A particle in a polyiamond of 27 triangles

·· ·· ·· ·· ·· ·· ▲A ·· ··
·· ▲B ▼C ▲D ▼E ▲F ▼G ▲H ▼I
·· ▼J ▲K ▼L ▲M ▼N ▲O ▼P ··
▼Q ▲R ▼S ▲T ▼U ▲V ▼W ▲X ··
·· ·· ▲Y ▼Z ▲a ·· ·· ·· ··

These equilateral triangles of side 1 are joined along their common edges. Bound the lowest eigenvalue λ₁ of the continuum −∇² with hard walls. Is the uncorrected Crouzeix–Raviart level a lower bound?

Bounds are rounded outwards (lower ones down, upper ones up), and the tabulated levels μ are rounded down. Gaps and percentages come from the printed numbers.

The area is 27√3/4, so Faber–Krahn gives λ₁ ≥ 1.554. Along the three lattice directions, chord lengths ℓ are at most (5, 4, 4) in T; (5, 4, 3) in F, M, N and U; (4, 4, 3) in K and S. Each chord costs at least π²/ℓ², |∇ψ|² is 2/3 of the three squared derivatives' sum, and no triangle, listed or not, has a smaller Σ1/ℓ² than the first, so λ₁ ≥ (2π²/3)(1/25 + 1/16 + 1/16) ≥ 1.085.

Crouzeix–Raviart functions are linear on each triangle and match only at edge midpoints. Their lowest level μ obeys μu = 16u − 4s, where s sums u over the other edges of an edge's two triangles. By Collatz–Wielandt, the largest s/u for any positive u on the 31 inner edges bounds μ from below:

edge | u | s | s/u ≤
AG | 25 | 53 + 35 = 88 | 3.520
BC | 16 | 18 + 38 = 56 | 3.500
BJ | 18 | 16 + 46 = 62 | 3.445
CD | 38 | 16 + 46 + 73 = 135 | 3.553
DE | 46 | 38 + 73 + 50 = 161 | 3.500
DL | 73 | 38 + 46 + 79 + 96 = 259 | 3.548
EF | 50 | 46 + 53 + 78 = 177 | 3.540
FG | 53 | 25 + 50 + 78 + 35 = 188 | 3.548
FN | 78 | 50 + 53 + 97 + 77 = 277 | 3.552
GH | 35 | 25 + 53 + 18 + 28 = 124 | 3.543
HI | 18 | 35 + 28 = 63 | 3.500
HP | 28 | 35 + 18 + 45 = 98 | 3.500
JK | 46 | 18 + 79 + 65 = 162 | 3.522
KL | 79 | 73 + 46 + 65 + 96 = 280 | 3.545
KS | 65 | 46 + 79 + 40 + 65 = 230 | 3.539
LM | 96 | 73 + 79 + 97 + 92 = 341 | 3.553
MN | 97 | 78 + 96 + 92 + 77 = 343 | 3.537
MU | 92 | 96 + 97 + 75 + 58 = 326 | 3.544
NO | 77 | 78 + 97 + 45 + 53 = 273 | 3.546
OP | 45 | 28 + 77 + 53 = 158 | 3.512
OW | 53 | 77 + 45 + 39 + 26 = 187 | 3.529
QR | 12 | 40 | 3.334
RS | 40 | 65 + 12 + 65 = 142 | 3.550
ST | 65 | 65 + 40 + 75 + 51 = 231 | 3.554
TU | 75 | 92 + 65 + 51 + 58 = 266 | 3.547
TZ | 51 | 65 + 75 + 20 + 20 = 180 | 3.530
UV | 58 | 92 + 75 + 39 = 206 | 3.552
VW | 39 | 53 + 58 + 26 = 137 | 3.513
WX | 26 | 53 + 39 = 92 | 3.539
YZ | 20 | 51 + 20 = 71 | 3.550
Za | 20 | 51 + 20 = 71 | 3.550

So μ ≥ 16 − 4×231/65 = 116/65, from ST. Liu's bound 1/λ₁ ≤ 1/μ + (0.1893h)² allows for what such functions miss on triangles of side h. With h = 1 it gives λ₁ ≥ 1.677. From above, take a continuous piecewise linear ψ with these values on the lattice with h = 1/2, where dots lie on the wall:

                             ·
                           ·   ·
         ·   ·   ·   ·   ·   3   ·   ·   ·
       ·   5   8  10  10   9   6   2   ·
     ·   5  11  16  18  16  12   6   ·
       ·   8  16  20  20  16   8   ·
 ·   ·   ·  10  16  18  16  10   ·
   ·   1   4   9  11  10   7   3   ·
     ·   ·   ·   4   ·   ·   ·   ·   ·
           ·   1   1   ·
         ·   ·   ·   ·   ·

With Σψ² = 4452 and Σψψ′ = 11525 over neighbouring pairs, λ₁ ≤ 32(13356 − 11525)/(13356 + 11525) ≤ 2.355. On finer meshes, the same two methods give:

h | edges | μ | lower | upper | gap/upper | time
1/2 | 143 | 2.0449 | 2.008 | 2.347 | 14% | 9 ms
1/4 | 610 | 2.1221 | 2.112 | 2.231 | 5.3% | 20 ms
1/8 | 2516 | 2.1514 | 2.1488 | 2.1928 | 2.0% | 40 ms
1/16 | 10216 | 2.16288 | 2.1622 | 2.1792 | 0.78% | 0.4 s (also bounding λ₂ to λ₅)

Given λ₂ ≥ 4.49 from the last mesh, Lehmann–Goerisch with 2589 quartic functions narrows this to 2.170628 ≤ λ₁ ≤ 2.170699.

At h = 1, μ ≈ 1.837. With λ₁ ≈ 2.1707, and from h = 1 to 1/16, μ/λ₁ − 1 is −15%, −5.8%, −2.2%, −0.89% and −0.36%. So μ isn't seen to exceed λ₁ on these meshes, though only Liu's term guarantees a bound. That term accounts for 23% of the slack at h = 1/2 and 8.0% at 1/16.